A strict-correlation bound on the ground state of three electrons hopping on 10 sites of a square lattice

A finite lattice model has three spin-polarized electrons, at most one per site. The sites are A (2,0), B (0,1), C (2,1), D (0,2), E (1,2), F (2,2), G (3,2), H (0,3), J (1,3), K (2,3):

      A
  B   C
  D E F G
  H J K

The softened Coulomb pair energy 500/√(r² + 9) is rounded to w = 158, 151, 139, 134, 121, 118, 115, 107 at squared distances r² = 1, 2, 4, 5, 8, 9, 10, 13. An attraction −w to each of D, F and H (−230 on the site itself) gives the rounded site energies v = A −367, B −431, C −413, D −527, E −467, F −503, G −391, H −522, J −460, K −431. With n_i counting the particles on site i, the Hamiltonian is Ĥ = T + Σ v_i n_i + W, where W is the total repulsion and T hops with amplitude −t = −50 along the bonds AC, BD, CF, DE, DH, EF, EJ, FG, FK, HJ, JK. E₀ is its lowest eigenvalue.

Bounds are rounded outwards (lower ones down, upper ones up). Gaps come from the printed numbers.

The pair energies are
    B   C   D   E   F   G   H   J   K
A 134 158 121 134 139 134 107 115 118
B     139 158 151 134 115 139 134 121
C         134 151 158 151 121 134 139
D             158 139 118 158 151 134
E                 158 139 151 158 151
F                     158 134 151 158
G                         115 134 151
H                             158 139
J                                 158

Upper bounds. Without hopping, the best configuration (list of occupied sites) is DFH, with repulsion 139 + 158 + 134 = 431 and site energy −1552, so E₀ ≤ −1121. A trial vector from diagonalizing 120 states gives E₀ ≤ −1272.241, with ⟨n⟩ = A 0.01, B 0.19, C 0.10, D 0.73, E 0.16, F 0.63, G 0.08, H 0.65, J 0.32, K 0.15 (rounding makes them total 3.02). Gaps are relative to the 151.241 that hopping gains.

Lower bounds. For any potential u, Ĥ = (T + Σ (v_i + u_i) n_i) + (W − Σ u_i n_i). The first part describes free fermions, and is at least the sum of its lowest filled levels, which are rounded down here. The second is classical, and is at least its minimum over the 120 configurations.
1. Take u = 0. The filled levels sum to −617.618 − 567.677 − 519.373 = −1704.668. The classical minimum is 356, at AGH. So E₀ ≥ −1348.668 (gap 51%).
2. Take u = −v, which leaves bare hopping. The filled levels sum to −130.222 − 83.591 − 50.000 = −263.813. The classical minimum is 431 − 1552 = −1121, at DFH. So E₀ ≥ −1384.813 (gap 74%).
3. Take the mean field of the trial occupations, Σ_{j≠i} w_ij ⟨n_j⟩, rounded and shifted: u = (35, 62, 66, 0, 104, 3, 48, 6, 70, 75). The filled levels sum to −596.360 − 549.927 − 496.876 = −1643.163. The classical minimum is 423 − 241 = 182, at BEK. So E₀ ≥ −1461.163 (gap 125%).
4. Maximize over u, which is Kohn–Sham theory with the strictly correlated functional, and round: u = (0, 44, 32, 68, 80, 54, 14, 60, 70, 46). The filled levels sum to −553.387 − 514.871 − 457.470 = −1525.728. The classical minimum is 387 − 138 = 249, at ADJ (tied with 10 others). So E₀ ≥ −1276.728 (gap 3.0%).

Before u is rounded, mixtures of the free ground states and of the classical minima share one density, A 0.01, B 0.19, C 0.11, D 0.71, E 0.16, F 0.61, G 0.08, H 0.61, J 0.34, K 0.18 (uncertified). The determinant of the filled levels is itself a trial state, with energy at most −1271.6. The gap of 4.487 has two sources: the trial vector lies 0.474 above step 4's sum of levels and 4.013 above its classical minimum. Eight of the vector's likeliest configurations are
configuration | repulsion W | Σu | W − Σu above its minimum | probability
DFH | 139 + 158 + 134 = 431 | 182 | 0 | 0.278
DFJ | 139 + 151 + 151 = 441 | 192 | 0 | 0.140
BFH | 134 + 139 + 134 = 407 | 158 | 0 | 0.073
DHK | 158 + 134 + 139 = 431 | 174 | 8 | 0.048
CDH | 134 + 121 + 158 = 413 | 160 | 4 | 0.041
DEH | 158 + 158 + 151 = 467 | 208 | 10 | 0.040
DGH | 118 + 158 + 115 = 391 | 142 | 0 | 0.032
BFJ | 134 + 134 + 151 = 419 | 168 | 2 | 0.028

Changing the hopping, with u optimized anew and each gap relative to that hopping's gain:
t | E₀ ≥, with u = 0 | E₀ ≥, best u | E₀ ≤ | gap
3 | −1197.0 | −1121.9082 | −1121.8713 | 4.2%
10 | −1206.0 | −1130.705 | −1130.312 | 4.2%
30 | −1265.6 | −1191.13 | −1188.73 | 3.5%
50 | −1348.7 | −1276.728 | −1272.241 | 3.0%
100 | −1588.1 | −1521.74 | −1514.82 | 1.8%
300 | −2621.0 | −2563.55 | −2554.33 | 0.64%